The lowest σ level of NeH¹⁰⁺ at R = 0.072, by local energies

In atomic units and in the 3D continuum, one electron has h = −∇²/2 − 10/r₁ − 1/r₂, with the two centres fixed 0.072 apart. Bound its lowest energy E.

Final and intermediate bounds are rounded outwards (lower ones down, upper ones up), with their coefficients and those of P rounded in the safe direction. Gaps come from the printed bounds.

1. The united atom. Giving the centres 10/11 and 1/11 of the kinetic energy makes h an average of two atoms of charge 11: E ≥ −11²/2 = −60.5.

2. Separation. Put ξ = (r₁ + r₂)/0.072, η = (r₂ − r₁)/0.072, x = (1 − η)/2 and ψ = (ξ + c)^σ·e^(βη − pξ)P(x), with σ = 0.792/(2p) − 1. Then hψ/ψ + 2p²/0.072² = (GP/P − f)/(2r₁r₂), where y = 1/(ξ + c),
f = σ[2pc + σ + 1 − 2(p(c² − 1) + cσ)y + (σ − 1)(c² − 1)y²] and GP = x(1 − x)(4(p² − β²)P + 4βP′ − P″) + (1 − 2x)((2β − 0.648)P − P′).
By Barta's inequality, P > 0 and GP ≥ P·max f prove that h is at least −2p²/R², with R the distance between the centres. P comes from the power series, and a polynomial is nonnegative on [0, 1] if its coefficients' running sums are.
At p = 0.3896, σ = 0.792/0.7792 − 1 ≈ 0.016427, and c = 0.99 gives f ≤ 0.02937 − 0.00027y + 0.00033y² ≤ 0.02937 for 0 < y ≤ 1/1.99.
With β = 0.25, P = 1 − 0.1774x + 0.0381x² has GP − 0.02937P = 0.00003 + 0.000018078x + 0.002420284664x² + 0.01204399392x³ − 0.013607515584x⁴, with running sums 0.00003, 0.000048078, 0.002468362664, 0.014512356584, 0.000904841.
So E ≥ −2·0.3896²/0.072² ≥ −58.561.

3. A trial state. Take e^(−0.386ξ)Y with Y = 1 + 0.33η + 0.06η². The volume element is (ξ² − η²)dξ dη. So for charges Z₁ and Z₂ and a decay rate w in ξ, ⟨h⟩ = 2⟨w²(ξ² − 1) + (1 − η²)Y′²/Y² − R(Z₁ + Z₂)ξ − R(Z₁ − Z₂)η⟩/(R²⟨ξ² − η²⟩), with separate averages over ξ and η. The weight e^(−0.772ξ) on ξ > 1 gives ⟨ξ⟩ = 443/193 and ⟨ξ²⟩ ≈ 6.94647. Also
Y² = 1 + 0.66η + 0.2289η² + 0.0396η³ + 0.0036η⁴ and (1 − η²)Y′² = 0.1089 + 0.0792η − 0.0945η² − 0.0792η³ − 0.0144η⁴.
The weight Y² has mean 1.07702 on |η| < 1, and gives ⟨η⟩ = 1628/7693, ⟨η²⟩ ≈ 0.352480 and ⟨(1 − η²)Y′²/Y²⟩ = 3726/53851. So
⟨h⟩ ≈ 2(0.386²·5.94647 + 0.0691909 − 0.792·2.29534 − 0.648·0.211621)/(0.072²(6.94647 − 0.352480)), and ⟨h⟩ ≤ −58.499.

Result: −58.561 ≤ E ≤ −58.499. Relative to the trial state's total binding, 58.499, the gaps are 3.4% (united atom) and 0.11% (P of degree 2). Numerical separation gives −58.501 (uncertified), 0.06 above the lower bound and 0.002 below the upper. At p = 0.3896, the best functions of ξ and η would have max f ≈ 0.029314 and min GP/P ≈ 0.030331 (uncertified), where the proof has 0.02937 for both.
With the centres' own energy 10/0.072, the total lies between 80.327 and 80.390, at least 130.327 above the separated limit −50.

Second case. One electron has h = −∇²/2 − 10/r₁ − 1/r₂, with the two centres fixed 0.12 apart.

1. The united atom. As in the last case.

2. Separation. Put ξ = (r₁ + r₂)/0.12, η = (r₂ − r₁)/0.12, x = (1 − η)/2 and ψ = (ξ + c)^σ·e^(βη − pξ)P(x), with σ = 1.32/(2p) − 1. Then hψ/ψ + 2p²/0.12² = (GP/P − f)/(2r₁r₂), where y = 1/(ξ + c),
f = σ[2pc + σ + 1 − 2(p(c² − 1) + cσ)y + (σ − 1)(c² − 1)y²] and GP = x(1 − x)(4(p² − β²)P + 4βP′ − P″) + (1 − 2x)((2β − 1.08)P − P′).
At p = 0.644, σ = 1.32/1.288 − 1 ≈ 0.024845, and c = 1 gives f ≤ 0.0575 − 0.0012y ≤ 0.0575 for 0 < y ≤ 1/2.
With β = 0.5, P = 1 − 0.14x + 0.07x² has GP − 0.0575P = 0.0025 − 0.001806x + 0.19677884x² − 0.13042176x³ − 0.04612608x⁴, with running sums 0.0025, 0.000694, 0.19747284, 0.06705108, 0.020925.
So E ≥ −2·0.644²/0.12² = −25921/450 ≥ −57.603.
At p = 0.6406, σ = 1.32/1.2812 − 1 ≈ 0.030284, and c = 0.98 gives f ≤ 0.06923 − 0.00026y + 0.00117y² ≤ 0.06940 for 0 < y ≤ 1/1.98.
With β = 0.5, P = 1 − 0.15x + 0.056x² + 0.01x³ has GP − 0.06940P = 0.0006 − 0.00011656x − 0.000060856x² + 0.09560952864x³ − 0.08790777824x⁴ − 0.0064147344x⁵, with running sums 0.0006, 0.00048344, 0.000422584, 0.09603211264, 0.0081243344, 0.0017096.
So E ≥ −2·0.6406²/0.12² ≥ −56.996.
At p = 0.6399, σ = 1.32/1.2798 − 1 ≈ 0.031411, and c = 0.98 gives f ≤ 0.07180 − 0.00034y + 0.00121y² ≤ 0.07194 for 0 < y ≤ 1/1.98.
With β = 0.5, P = 1 − 0.152x + 0.0532x² + 0.0076x³ + 0.0039x⁴ has GP − 0.07194P = 0.00006 + 0.00018292x + 0.00034976992x² − 0.000148118192x³ + 0.035135739376x⁴ − 0.032936185748x⁵ − 0.002487763356x⁶, with running sums 0.00006, 0.00024292, 0.00059268992, 0.000444571728, 0.035580311104, 0.002644125356, 0.000156362.
So E ≥ −2·0.6399²/0.12² ≥ −56.872.

3. A trial state. Take e^(−0.63ξ)Y with Y = 1 + 0.57η + 0.2η². The weight e^(−1.26ξ) on ξ > 1 gives ⟨ξ⟩ = 113/63 and ⟨ξ²⟩ = 15269/3969. Also
Y² = 1 + 1.14η + 0.7249η² + 0.228η³ + 0.04η⁴ and (1 − η²)Y′² = 0.3249 + 0.456η − 0.1649η² − 0.456η³ − 0.16η⁴.
The weight Y² has mean 37489/30000 on |η| < 1, and gives ⟨η⟩ = 12768/37489, ⟨η²⟩ ≈ 0.387336 and ⟨(1 − η²)Y′²/Y²⟩ = 7138/37489. So
⟨h⟩ ≈ 2(0.63²·2.84706 + 0.190403 − 1.32·1.79365 − 1.08·0.340580)/(0.12²(3.84706 − 0.387336)), and ⟨h⟩ ≤ −56.806.

Result: −56.872 ≤ E ≤ −56.806. Relative to the trial state's total binding, 56.806, the gaps are 6.5% (united atom), 1.4% (P of degree 2), 0.33% (P of degree 3) and 0.12% (P of degree 4). Numerical separation gives −56.832 (uncertified). At p = 0.6399, the best functions of ξ and η would have max f ≈ 0.071848 and min GP/P ≈ 0.072816 (uncertified), where the proof has 0.07194 for both.
With the centres' own energy 10/0.12, the total lies between 26.461 and 26.528, at least 76.461 above the separated limit −50.

Third case. One electron has h = −∇²/2 − 10/r₁ − 1/r₂, with the two centres fixed 0.21 apart.

1. The united atom. As in the last case.

2. Separation. Put ξ = (r₁ + r₂)/0.21, η = (r₂ − r₁)/0.21, x = (1 − η)/2 and ψ = (ξ + c)^σ·e^(βη − pξ)P(x), with σ = 2.31/(2p) − 1. Then hψ/ψ + 2p²/0.21² = (GP/P − f)/(2r₁r₂), where y = 1/(ξ + c),
f = σ[2pc + σ + 1 − 2(p(c² − 1) + cσ)y + (σ − 1)(c² − 1)y²] and GP = x(1 − x)(4(p² − β²)P + 4βP′ − P″) + (1 − 2x)((2β − 1.89)P − P′).
At p = 1.101, σ = 2.31/2.202 − 1 ≈ 0.049046, and c = 0.98 gives f ≤ 0.1573 − 0.0004y + 0.0019y² ≤ 0.1576 for 0 < y ≤ 1/1.98.
With β = 0.8, P = 1 − 0.45x + 0.18x² has GP − 0.1576P = 0.0024 + 0.010224x + 0.0116662x² + 0.39434652x³ − 0.41198472x⁴, with running sums 0.0024, 0.012624, 0.0242902, 0.41863672, 0.006652.
So E ≥ −2·1.101²/0.21² ≥ −54.976.
At p = 1.0977, σ = 2.31/2.1954 − 1 ≈ 0.052200, and c = 0.98 gives f ≤ 0.16724 − 0.00080y + 0.00196y² ≤ 0.16734 for 0 < y ≤ 1/1.98.
With β = 0.7, P = 1 − 0.6574x + 0.2791x² − 0.0544x³ + 0.0196x⁴ has GP − 0.16734P = 0.00006 − 0.000003524x + 0.000363111416x² + 0.00114235234x³ + 0.04854711914x⁴ + 0.01131180584x⁵ − 0.056051710736x⁶, with running sums 0.00006, 0.000056476, 0.000419587416, 0.001561939756, 0.050109058896, 0.061420864736, 0.005369154.
So E ≥ −2·1.0977²/0.21² ≥ −54.647.

3. A trial state. Take e^(−1.08ξ)Y with Y = 1 + 1.1η + 0.55η². The weight e^(−2.16ξ) on ξ > 1 gives ⟨ξ⟩ = 79/54 and ⟨ξ²⟩ = 3433/1458. Also
Y² = 1 + 2.2η + 2.31η² + 1.21η³ + 0.3025η⁴ and (1 − η²)Y′² = 1.21 + 2.42η − 2.42η³ − 1.21η⁴.
The weight Y² has mean 1.8305 on |η| < 1, and gives ⟨η⟩ = 836/1569, ⟨η²⟩ = 35219/76881 and ⟨(1 − η²)Y′²/Y²⟩ = 1936/3661. So
⟨h⟩ ≈ 2(1.08²·1.354595 + 0.5288173 − 2.31·1.462963 − 1.89·0.5328235)/(0.21²(2.354595 − 0.4580976)), and ⟨h⟩ ≤ −54.466.

Result: −54.647 ≤ E ≤ −54.466. Relative to the trial state's total binding, 54.466, the gaps are 11.1% (united atom), 0.94% (P of degree 2) and 0.33% (P of degree 4). Numerical separation gives −54.606 (uncertified). At p = 1.0977, the best functions of ξ and η would have max f ≈ 0.167250 and min GP/P ≈ 0.168900 (uncertified), where the proof has 0.16734 for both.
With the centres' own energy 10/0.21, the total lies between −7.028 and −6.846, at least 42.972 above the separated limit −50.